Using the spin of an open shell in a 2-RDM bound: 7 electrons in 6 orbitals of the radical C[As]C with its C1–As–C3–H7 dihedral at 60°

The radical C₂H₆As (SMILES C[As]C, with its heavy atoms numbered from the left), with its C1–As–C3–H7 dihedral at 60°. Bond lengths in Å: C1–As 1.98; As–C3 1.97. We keep 7 electrons in 6 delocalized ROHF/def2-SVP orbitals of the doublet, named by their main parts, and freeze the other 44. Filled in the mean field: 1 = σ(C1–As) + σ(As–C3) + sp(As), 2 = σ(C1–As) − σ(As–C3), 3 = σ(C1–As) + σ(As–C3) − sp(As). Half filled: 4 = p(As). Empty: 5 = σ*(C1–As) + σ*(As–C3), 6 = σ*(C1–As) − σ*(As–C3).

H = Σ h_pq E_pq + ½ Σ (pq|rs)(E_pq E_rs − δ_qr E_ps), where E_pq = a_p†a_q + b_p†b_q, and a and b annihilate up and down electrons. Our bounds are for this finite model, defined by these rounded integrals, with h_pq = h_qp, (pq|rs) = (qp|rs) = (rs|pq) and all others zero. All energies are in millihartree.
h11 = −2903, h22 = −2543, h33 = −2400, h44 = −2241, h55 = −1992, h66 = −2001, h13 = −12, h16 = 245, h25 = 123, h36 = 16
(11|11) = 431, (11|22) = 402, (11|33) = 364, (11|44) = 362, (11|55) = 366, (11|66) = 393, (22|22) = 420, (22|33) = 329, (22|44) = 311, (22|55) = 363, (22|66) = 387, (33|33) = 388, (33|44) = 342, (33|55) = 341, (33|66) = 331, (44|44) = 382, (44|55) = 317, (44|66) = 317, (55|55) = 360, (55|66) = 346, (66|66) = 397
(12|12) = 117, (13|13) = 73, (14|14) = 57, (15|15) = 42, (16|16) = 59, (23|23) = 45, (24|24) = 11, (25|25) = 69, (26|26) = 62, (34|34) = 36, (35|35) = 56, (36|36) = 42, (45|45) = 15, (46|46) = 22, (56|56) = 68
(11|13) = 20, (11|16) = −55, (11|25) = −16, (11|36) = 3, (22|13) = 50, (22|16) = −12, (22|25) = 24, (22|36) = 37, (33|13) = −38, (33|16) = −18, (33|25) = −29, (33|36) = −27, (44|13) = −34, (44|16) = −54, (44|25) = −45, (44|36) = −19, (55|13) = −2, (55|16) = −10, (55|25) = −10, (55|36) = 13, (66|12) = −1, (66|13) = 44, (66|16) = −28, (66|25) = 26, (66|36) = 24
(12|15) = −5, (12|23) = 53, (12|26) = 52, (12|35) = 65, (12|56) = 74, (13|16) = 4, (13|25) = 52, (13|36) = 37, (14|34) = −32, (14|46) = −27, (15|23) = 26, (15|26) = 30, (15|35) = −8, (15|56) = 19, (16|25) = 38, (16|36) = 23, (23|26) = 42, (23|35) = 22, (23|56) = 48, (24|45) = −11, (25|36) = 40, (26|35) = 40, (26|56) = 54, (34|46) = 5, (35|56) = 41

How cheaply can we narrow the window on the energy E of the lowest doublet, and how much comes from its spin alone? The variational 2-RDM (two-electron reduced density matrix) lower bound, or bootstrap, is a semidefinite program. Its unknowns are the one- and two-body moments (expectation values), and it minimizes ⟨H⟩ under conditions that the true state meets. The moments that it finds, the minimizer, need not be those of any state. They can be taken real, and averaged over spin rotations and the changes of orbitals' signs that leave H unchanged. For an open shell, averaging over rotations makes the program smaller but the bound weaker. We start with the sum rules ⟨N⟩ = 7, ⟨E_pq N⟩ = 7⟨E_pq⟩ and ⟨S²⟩ = ¾, and with ⟨O†O⟩ ≥ 0 for every O that removes two electrons (the P condition), adds two (Q) or moves one (G). Our plan from the start is to take the state with Sz = S in place of the average over rotations. In the first step we compare that with some cheap conditions, and then we set a target for the gap. At each later step we try further conditions, going on to larger ones, up to a limit, if none gains much. We shortlist them by their results, and from that list keep the cheapest that meets the target, or else the cheapest that gains at least nine tenths as much as the best.

For orbital 1, say, α1 = a1†a1, β1 = b1†b1, α1′ = 1 − α1, n1 = E11, m1 = 2 − n1, q1 = n1 − 1, S1 is its spin, and z1 and s1 project on zero and single occupation. A configuration lists the number of electrons in each orbital. The upper bound comes from a truncated configuration-interaction (CI) trial state, here CISD (up to two electrons moved from 222100), at −10886.51. Its main configurations, with their weights rounded down, are 222100 97.3%, 211111 0.65%, 202120 0.40%, 220120 0.31%, 112111 0.28%, 202102 0.25%. We build several such states with the help of full CI, which is affordable here, and pick one with a small error. Full CI also guides the search, by showing how much is left to gain. Numbers are computed in floating point unless they are called proved. Proved bounds are rounded outwards. Unproved energies and gains can be off by 1 in their last digit, as we round them so that they add up. Working uses the printed numbers, an expectation value given without working uses the unrounded moments, and a 0 may be a small number rounded.

Step 1. P, Q and G give −10892.03, which leaves a gap of 5.52. We show a few of the moments, rounded, in units of 10⁻⁴. We mostly pick ones that differ a lot from the trial state's, or that a test below depends on.
moment | meaning | trial state | minimizer
q4 | excess electrons in p(As) | 0 | 72
s4 | p(As) singly occupied | 10000 | 9921
z1 | orbital 1 empty | 15 | 54
S1·S4 | spin correlation of orbital 1 and p(As) | −11 | −34
S2·S4 | spin correlation of orbital 2 and p(As) | −8 | 32
S4·S5 | spin correlation of p(As) and orbital 5 | −5 | 30
E61 | an electron from orbital 1 to orbital 6 | −84 | −69
Against the trial state, the minimizer changes the terms of H that move no electrons by +6.0. Among the others, it saves most on moving an electron from orbital 1 to orbital 6 (−2.7), then a pair from orbital 1 to orbital 6 (−1.6), then a pair from orbital 1 to orbital 5 (−1.1).

In this step we search separately for inequalities that involve the total spin, and reserve up to two numbered tests for them, even if other kinds of test promise more. To find the other numbered tests, we scan thousands of simple inequalities and equations at the minimizer, and pick a few that it breaks, favouring short ones with a large estimated gain.

(1) Let T = S1 + S4, the spin of orbital 1 and p(As), and R = S − T. They must couple to spin ½, so T·S = ½(S² + T² − R²) is 0 if T² = 0, and otherwise has these ranges: T² = ¾, −¼ to ¾; T² = 2, −½ to 1. So T² − T·S ≥ 0.
⟨T·R⟩ = ⟨S1·S2 + S1·S3 + S1·S5 + S1·S6 + S2·S4 + S3·S4 + S4·S5 + S4·S6⟩ = −27 + 4 + 3 + (−2) + 32 + 13 + 30 + (−15) = 38
With T·S = T² + T·R, ⟨T² − T·S⟩ = ⟨−T·R⟩ = −38, which is impossible. The trial state gives 44. Mixing in 38/82 ≈ 46% of the trial state would repair it, so alone it can close at most that much of the gap.

(2) While p(As) holds one electron, the other orbitals have spin 0 or 1, to make ½ in all. Then S4·S = ½(S² + S4² − (S − S4)²) is ¾ or −¼. So S4·S ≤ ¾ s4.
⟨S4·S⟩ = ⟨¾ s4 + S1·S4 + S2·S4 + S3·S4 + S4·S5 + S4·S6⟩ = ¾(9921) + (−34) + 32 + 13 + 30 + (−15) ≈ 7467
⟨¾ s4 − S4·S⟩ = ¾(9921) − 7467 = −26.25, which is impossible. The trial state gives 30. So alone it can close at most 26.25/56.25 ≈ 47% of the gap.

(3) The spin of orbital 1 can't pair fully with orbital 2 and p(As) at once. They have spin j ≤ 1, and its product with a spin ½ is at least −(j + 1)/2. So S1·(S2 + S4) ≥ −s1.
⟨s1 + S1·S2 + S1·S4⟩ = 28 + (−27) + (−34) = −33, which is impossible. The trial state gives 23.9.

Erdahl's T1 condition is ⟨O†O + OO†⟩ ≥ 0 for any sum O of products of three annihilators. The three-body terms cancel. T2 is like T1, but for products of a creator followed by two annihilators. T2′ extends T2 by letting each of its two squares add its own single annihilators, on any of the same orbitals, to O. Braces limit O to some orbitals. Three sets in braces give the orbitals for each of O's three factors. We can ask that a few orbitals have a positive reduced density matrix, with only the electron numbers and spins that the other orbitals can complete. Its higher moments are new unknowns, shared with any other condition on those orbitals.
A condition's cost is its number of Lagrange multipliers: one for an equation or inequality, and r(r + 1)/2 for each spin block with r rows, which makes 2034 for P, Q and G. Its least eigenvalue is that of its matrix at the current minimizer, in the moments' units, with a row for each distinct product of operators. Its gain is the rise in the bound when we add it and solve again. A density matrix has a row for each allowed state. Higher moments are chosen to make the least eigenvalue as large as possible, even where kept conditions share them.
Instead of averaging over rotations, we can take the member |ψ⟩ of the multiplet with Sz = S. Its up and down moments are then separate unknowns, the sum rules say that N↑ − 4, N↓ − 3 and S₊ = Σ a_p†b_p annihilate it, and each block has one change in Sz instead of one spin.
To search for good orbitals for a type of condition, we estimate the gains of many choices, solve with up to three of the most promising, and list the best. Other candidates may just take the orbitals of a numbered test. In all we solve with 18 conditions, and list 10.
condition | cost | least eigenvalue | gain
(2) alone | 1 | – | 0.16
(1) alone | 1 | – | 0.12
(1) for every choice of orbitals | 15 | – | 0.14
(3) for every choice of orbitals | 60 | – | 0.10
T2′ on {5,6} | 81 | −5.3 | 0.02
density matrix of {1,3,5} | 104 | −3.1 | 0.49
density matrix of {1,2,4} | 104 | −1.3 | 0.11
T1 on {1,2}{1,3,5,6}{2,3,5,6} | 573 | −26 | 1.95
T1 on {1,2,3,5,6} | 875 | −30 | 2.21
P, Q and G for Sz = S | 5772 | – | 3.28
Taking Sz = S gains most in this table, but we put a low cap on the others' cost. Adding all of T1 instead would gain 3.19 at a cost of 2695. As planned, we take Sz = S from now on, and the gap falls to 2.24. We set a target of 0.7.

Step 2.
moment | meaning | trial state | minimizer
m1n6 | holes in orbital 1 times electrons in orbital 6 | 108 | 171
m3q4 | holes in orbital 3 times excess electrons in p(As) | 0 | 42
n5n6 | electrons in orbital 5 times electrons in orbital 6 | 94 | 172
α4 − β4 | spin density of p(As) | 9960 | 9933
α5 − β5 | spin density of orbital 5 | 10 | 23

(4) This tests the amplitude for moving two electrons from orbitals 3 and 5 to orbitals 2 and 6 with the T1 operators u = a1a2b6 and v = a1a3b5, writing (u,v) for ⟨u†v + vu†⟩.
(u,u) = ⟨α1α2β6 + α1′α2′β6′⟩ = ⟨β6 + α1′α2′ − α1′β6 − α2′β6⟩ = 111 + 1 − 35 − 50 = 27
(v,v) = ⟨α1α3β5 + α1′α3′β5′⟩ = ⟨β5 + α1′α3′ − α1′β5 − α3′β5⟩ = 139 + 3 − 17 − 49 = 76
(u,v) = ⟨a2†b6†b5a3⟩ = −55
For O = 3u + 2v, (O,O) = 9(27) + 4(76) + 12(−55) = −113, which is impossible. The trial state gives 31. So alone it can close at most 113/144 ≈ 78% of the gap.

(5) X = α4 + β4 − β3′ takes integer values, so X(X − 1) ≥ 0.
⟨½X(X − 1)⟩ = ⟨β3′ − β3′α4 − β3′β4 + α4β4⟩ = 98 − 91 − 31 + 12 = −12, which is impossible. The trial state gives 0.

Spin-resolved P, Q and G count only the part of O|ψ⟩ whose spin equals its Sz = M ≥ 0. With O′ = [S₊, O] and O″ = [S₊, O′], its squared norm is ⟨O†O⟩ − ⟨O′†O′⟩/(2M + 2) + ⟨O″†O″⟩/(2(2M + 2)(2M + 3)). The quadrupole sum rules say that all two-body operators of spin 2 have zero expectation in a doublet.
We solve with 17 conditions, and list 12. From a long list like this one we also drop some at random, but never the best of all.
condition | cost | least eigenvalue | gain
(4) alone | 1 | – | 0.09
(5) alone | 1 | – | 0.04
(5) for every choice of orbitals | 30 | – | 0.04
quadrupole sum rules | 120 | – | 0.11
T1 on {1}{2,3}{5,6} | 176 | −9.5 | 0.13
T2 on {5,6}†{1}{5,6} | 176 | −3.1 | 0.01
density matrix of {2,3,4} | 218 | – | 0.10
T1 on {1,2,3,6} | 620 | −16 | 0.12
density matrices of {1,2,3}, {1,3,6} and {2,3,4} | 654 | – | 0.38
spin-resolved Q | 786 | −14 | 0.15
spin-resolved P | 786 | −3.2 | 0.04
spin-resolved G | 3294 | −16 | 0.36
We keep the density matrices of {1,2,3}, {1,3,6} and {2,3,4}, and the gap falls to 1.86.

Step 3. The unit is now 10⁻⁵.
moment | meaning | trial state | minimizer
s4 | p(As) singly occupied | 100000 | 99883
n5n6 | electrons in orbital 5 times electrons in orbital 6 | 944 | 1691
α4 − β4 | spin density of p(As) | 99597 | 99310
α5 − β5 | spin density of orbital 5 | 103 | 262
E52² | a pair from orbital 2 to orbital 5 | −12629 | −14256

(6) In a doublet, the spins of orbitals 1 and 6 are correlated equally along every axis, since 3 S1z S6z − S1·S6 has spin 2, which can't couple ½ to ½.
⟨3 S1z S6z − S1·S6⟩ = ⟨−½ α1′α6 + ½ β1′α6 + ½ α1′β6 + a1†b6†b1a6 − ½ β1′β6⟩ = −½(386) + ½(484) + ½(308) + (−28) − ½(419) = −34.5, which is impossible.

We solve with 21 conditions, and list 12.
condition | cost | least eigenvalue | gain
T2 on {4,6} | 116 | −11 | 0.00
quadrupole sum rules | 120 | – | 0.16
density matrix of {1,5,6} | 218 | – | 0.09
T2 on {5,6}†{1,3}{5,6} | 672 | −113 | 0.10
T1 on {1}{1,2,3,6}{2,3,5,6} | 692 | −99 | 0.16
spin-resolved Q | 786 | −138 | 0.13
spin-resolved P | 786 | −22 | 0.03
density matrices of {1,4,6}, {1,5,6}, {3,4,6} and {4,5,6} | 872 | – | 0.20
T2 on {5,6}†{1,3}{1,5,6} | 1166 | −139 | 0.13
T1 on {1,2,3,5,6} | 2660 | −190 | 0.94
spin-resolved G | 3294 | −135 | 0.31
T2 on {5,6}†{3,5,6}{1,2,5,6} | 3764 | −139 | 0.24
The last addition has raised the gain of the quadrupole sum rules from 0.11 to 0.16. We keep T1 on {1,2,3,5,6}, and the gap falls to 0.92.

Step 4.
moment | meaning | trial state | minimizer
n5n6 | electrons in orbital 5 times electrons in orbital 6 | 944 | 1832
q4n5 | excess electrons in p(As) times electrons in orbital 5 | 0 | −98
α3 − β3 | spin density of orbital 3 | −10 | 67
α4 − β4 | spin density of p(As) | 99597 | 99476
E62E53 | electrons from orbital 2 to orbital 6 and from orbital 3 to orbital 5 | −8304 | −8727
Against the trial state, the minimizer changes the terms of H that move no electrons by +1.72. Among the others, it saves most on moving two electrons from orbitals 2 and 3 to orbitals 5 and 6 (−0.46), then a pair from orbital 2 to orbital 5 (−0.43), then an electron from orbital 1 to orbital 6 (−0.42).

(7) X = α4 + β4 + α5 − 1 takes integer values, so X(X − 1) ≥ 0.
⟨½X(X − 1)⟩ = ⟨1 − α4 − β4 − α5 + α4β4 + α4α5 + β4α5⟩ = 100000 − 99761 − 285 − 1475 + 51 + 1253 + 157 = −60, which is impossible. The trial state gives 0.

We solve with 15 conditions, and list 12.
condition | cost | least eigenvalue | gain
density matrix of {4,5} | 26 | – | 0.03
quadrupole sum rules | 120 | – | 0.10
spin-resolved Q | 786 | −41 | 0.05
spin-resolved P | 786 | −13 | 0.01
density matrices of {1,2,4}, {1,3,4}, {1,4,5} and {1,4,6} | 872 | – | 0.05
T2 on {1,5,6}†{4}{1,2,4,5} | 1020 | −93 | 0.03
T1 on {4}{3,4,5,6}{1,2,3,4,5} | 1280 | −61 | 0.05
spin-resolved G | 3294 | −110 | 0.12
T2 on {1,3,4,6}†{1,4,6}{3,4,6} | 7080 | −66 | 0.04
T2 on {1,2,3,5,6}†{4}{1,2,3,4,5,6} | 7130 | −115 | 0.16
all of T1 | 8610 | −83 | 0.08
T2′ on {1,2,5,6} | 9912 | −83 | 0.14
We keep T2 on {1,2,3,5,6}†{4}{1,2,3,4,5,6}, and the gap falls to 0.76.

Step 5.
moment | meaning | trial state | minimizer
m2m3 | holes in orbital 2 times holes in orbital 3 | 657 | 1093
n5n6 | electrons in orbital 5 times electrons in orbital 6 | 944 | 1645
α3 − β3 | spin density of orbital 3 | −10 | 33
α4 − β4 | spin density of p(As) | 99597 | 99499
E62E53 | electrons from orbital 2 to orbital 6 and from orbital 3 to orbital 5 | −8304 | −8846

(8) In a doublet, the spins of orbitals 1 and 5 are correlated equally along every axis, since S1·S5 − 3 S1z S5z has spin 2, which can't couple ½ to ½.
⟨S1·S5 − 3 S1z S5z⟩ = ⟨½ α1′α5 − ½ β1′α5 − ½ α1′β5 − a1†b5†b1a5 + ½ β1′β5⟩ = ½(149) − ½(188) − ½(175) − (−17) + ½(144) = −18, which is impossible.

We solve with 11 conditions, and list 9.
condition | cost | least eigenvalue | gain
quadrupole sum rules | 120 | – | 0.04
density matrix of {3,4,6} | 218 | – | 0.01
density matrices of all pairs | 390 | – | 0.00
spin-resolved Q | 786 | −34 | 0.03
spin-resolved P | 786 | −2.1 | 0.00
T1 on {2,5,6}{3,4,5,6}{3,4,5,6} | 2090 | −14 | 0.00
spin-resolved G | 3294 | −26 | 0.03
T2 on {1,2,5,6} | 8432 | −35 | 0.05
T2′ on {1,2,5,6} | 9912 | −37 | 0.07
We keep T2′ on {1,2,5,6}, and the gap falls to 0.69.

That meets the target. All three spin-resolved conditions and the quadrupole sum rules, in place of our additions, would leave 1.75. Leaving out each addition in turn would lose 0.05, 0.45, 0.09 and 0.07. For comparison, P, Q and G for Sz = S would leave 0.94 with all of T1 at a cost of 8610, or 0.40 with all of T2′ at a cost of 109632.

For the conditions that we kept, the Lagrange multipliers write H as a constant plus terms with nonnegative expectation values (a sum-of-squares certificate, too long to print). Rounding them and the trial state, checking in exact arithmetic and rounding the result outwards proves −10887.20 ≤ E ≤ −10886.51.
Evaluating the certificate in the trial state shows where the remaining gap is, rounded so as to add up: 0.05 in P, 0.15 in Q, 0.20 in G, 0.01 in the density matrices of {1,2,3}, {1,3,6} and {2,3,4}, 0.15 in T1 on {1,2,3,5,6}, 0.06 in T2 on {1,2,3,5,6}†{4}{1,2,3,4,5,6} and 0.07 in T2′ on {1,2,5,6}. Full CI gives −10886.91, so 0.40 of the gap is the trial state's own error.